Spin-3/2 Ising model on the tetragonal hyperhoneycomb net, with J₁, J₁′, h and D

The infinite tetragonal hyperhoneycomb net has sites (0,1,−1), (0,0,0), (0,0,2), (1,0,3), repeated with periods (2,0,0), (0,2,0) and (1,1,6), with metric R² = 3x² + 3y² + z². Each site has a doubled spin S = ±1 or ±3, and H = Σ J SᵢSⱼ + Σ D Sᵢ² − Σ h Sᵢ, counting each pair once, with couplings labelled by symmetry class.

class | R² | example | pairs per site
1 | 4 | (0,1,−1) to (0,0,0), Δz = ±1 | 1
1′ | 4 | (0,0,0) to (0,0,2), Δz = ±2 | 1/2

Bound the ground-state energy per site, E₀, for (J₁, J₁′, h, D) = (3, −1, 17, 1), (12, 9, 99, 5) and (2, 1, 1, 1).

With spatial averages M = ⟨S⟩, Q = ⟨S²⟩ and C = ⟨SᵢSⱼ⟩, the energy per site is E = J₁C₁ + (1/2)J₁′C₁′ − hM + DQ. An inequality that holds in every state of a small cluster can be averaged over all the cluster's symmetry images. That makes it a linear constraint on these moments in any configuration, periodic or not. Below, a, b, c, … are the values on a cluster's sites, in order, and brackets give the classes of their pairs. Each step adds a constraint that the last optimum violates, and minimizes E again. The steps were picked from a wider search, with the final certificate known.

For (3, −1, 17, 1), E = −17M + Q + 3C₁ − (1/2)C₁′. Term by term, E ≥ −163/2 at the moments (M, Q, C₁, C₁′) = (3, 1, −9, 9).
On the site a (0,0,0), ⟨(a−2)²⟩ = 4 − 4M + Q ≥ 1, as the sum is odd, so L₁ = 3 − 4M + Q ≥ 0. It was −8 at the last optimum; now linear programming gives E ≥ −147/2 at (3, 9, −9, 9).
On (0,1,−1), (0,0,0) [in class 1], (a+b−3)² ≥ 1 gives L₂ = 4 − 6M + Q + C₁ ≥ 0. It was −14; now E ≥ −203/6 at (2/3, 9, −9, 9).
On the sites of L₂, (a+b−1)² ≥ 1 gives L₃ = −2M + Q + C₁ ≥ 0. It was −4/3; now E ≥ −67/2 at (1, 9, −7, 9).
On the sites of L₂, −3a − 3b + ab ≥ −9 in all 4² states, so L₄ = 9 − 6M + C₁ ≥ 0. It was −4; now E ≥ −51/2 at (1, 5, −3, 9).
On (0,0,0), (0,0,2) [in class 1′], (b−a+1)² ≥ 1 gives L₅ = Q − C₁′ ≥ 0. It was −4; now E ≥ −47/2 at (1, 5, −3, 5).
The certificate is E + 47/2 = (1/4)L₂ + (1/4)L₃ + (5/2)L₄ + (1/2)L₅, in which no term is negative. From above, a search of periodic cells suggests S = +3 where z ≡ 1 mod 2; otherwise S = −1 (4-site cell). Per cell SᵢSⱼ sums to −12 over 4 and 10 over 2 pairs, which matches the optimum, so E₀ = −47/2.
Relative to the ordering energy (a uniformly random configuration’s energy minus this one’s), 5 + 47/2 = 57/2, the gap went 204%, 175%, 36%, 35%, 7.0%, 0, and dropping one constraint reopens it to 1.8% (L₂), 3.5% (L₃), 35% (L₄) or 7.0% (L₅). For general couplings the multipliers are (2J₁′ + h + 4D − 6J₁)/4 on L₂, (6J₁ − h)/4 on L₃, (2J₁ − J₁′ − 2D)/2 on L₄ and −J₁′/2 on L₅. Varying h alone, the proof holds for 16 ≤ h ≤ 18. Below 16 the structure is beaten by S = −3 where z ≡ 0 mod 2; otherwise S = +3 (4-site cell), with moments (0, 9, −9, 9).

For (12, 9, 99, 5), E = −99M + 5Q + 12C₁ + (9/2)C₁′. With L₁ to L₅, E ≥ −369/2 at (3, 9, 9, −9).
On the sites of L₅, (a+b−3)² ≥ 1 gives L₆ = 4 − 6M + Q + C₁′ ≥ 0. It was −14; now E ≥ −247/2 at (2, 5, 3, 3).
The certificate is E + 247/2 = (1/2)L₂ + (23/2)L₄ + (9/2)L₆. Take S = +3 where z ≡ 2 mod 3; otherwise S = −1 (4-site cell). Per cell SᵢSⱼ sums to −12 over 4 and −6 over 2 pairs, and the moments are (1, 5, −3, −3), so E₀ = −247/2.
Relative to the ordering energy, 25 + 247/2 = 297/2, the gap went 41%, 0, and dropping one constraint reopens it to 0.67% (L₂), 31% (L₄) or 41% (L₆). In this structure (0,0,0) and (0,1,9) and their periodic copies can each change at no cost, and no two share a term, so the residual entropy is at least (1/2) ln 2 per site.

For (2, 1, 1, 1), E = −M + Q + 2C₁ + (1/2)C₁′. With L₁ to L₆, E ≥ −33/2 at (−3, 3, −9, −9).
On the sites of L₅, (a+b+1)² ≥ 1 gives L₇ = 2M + Q + C₁′ ≥ 0. It was −12; now E ≥ −27/2 at (0, 9, −9, −9).
The certificate is E + 27/2 = (3/4)L₃ + (1/4)L₇ + (5/4)(9 + C₁) + (1/4)(9 + C₁′). Take S = −3 where z ≡ 0 mod 3; otherwise S = +3 (4-site cell). Per cell SᵢSⱼ sums to −36 over 4 and −18 over 2 pairs, which matches the optimum, so E₀ = −27/2.
Relative to the ordering energy, 5 + 27/2 = 37/2, the gap went 16%, 0, and dropping one constraint reopens it to 14% (L₃) or 16% (L₇). As Q = 9 + (1/2)L₃ + (1/2)L₇ − (1/2)(9 + C₁) − (1/2)(9 + C₁′), and Q ≤ 9 always, any configuration within ε of E₀ has 9 − 2ε ≤ Q ≤ 9.

The searches whose results were kept took 0.2 s.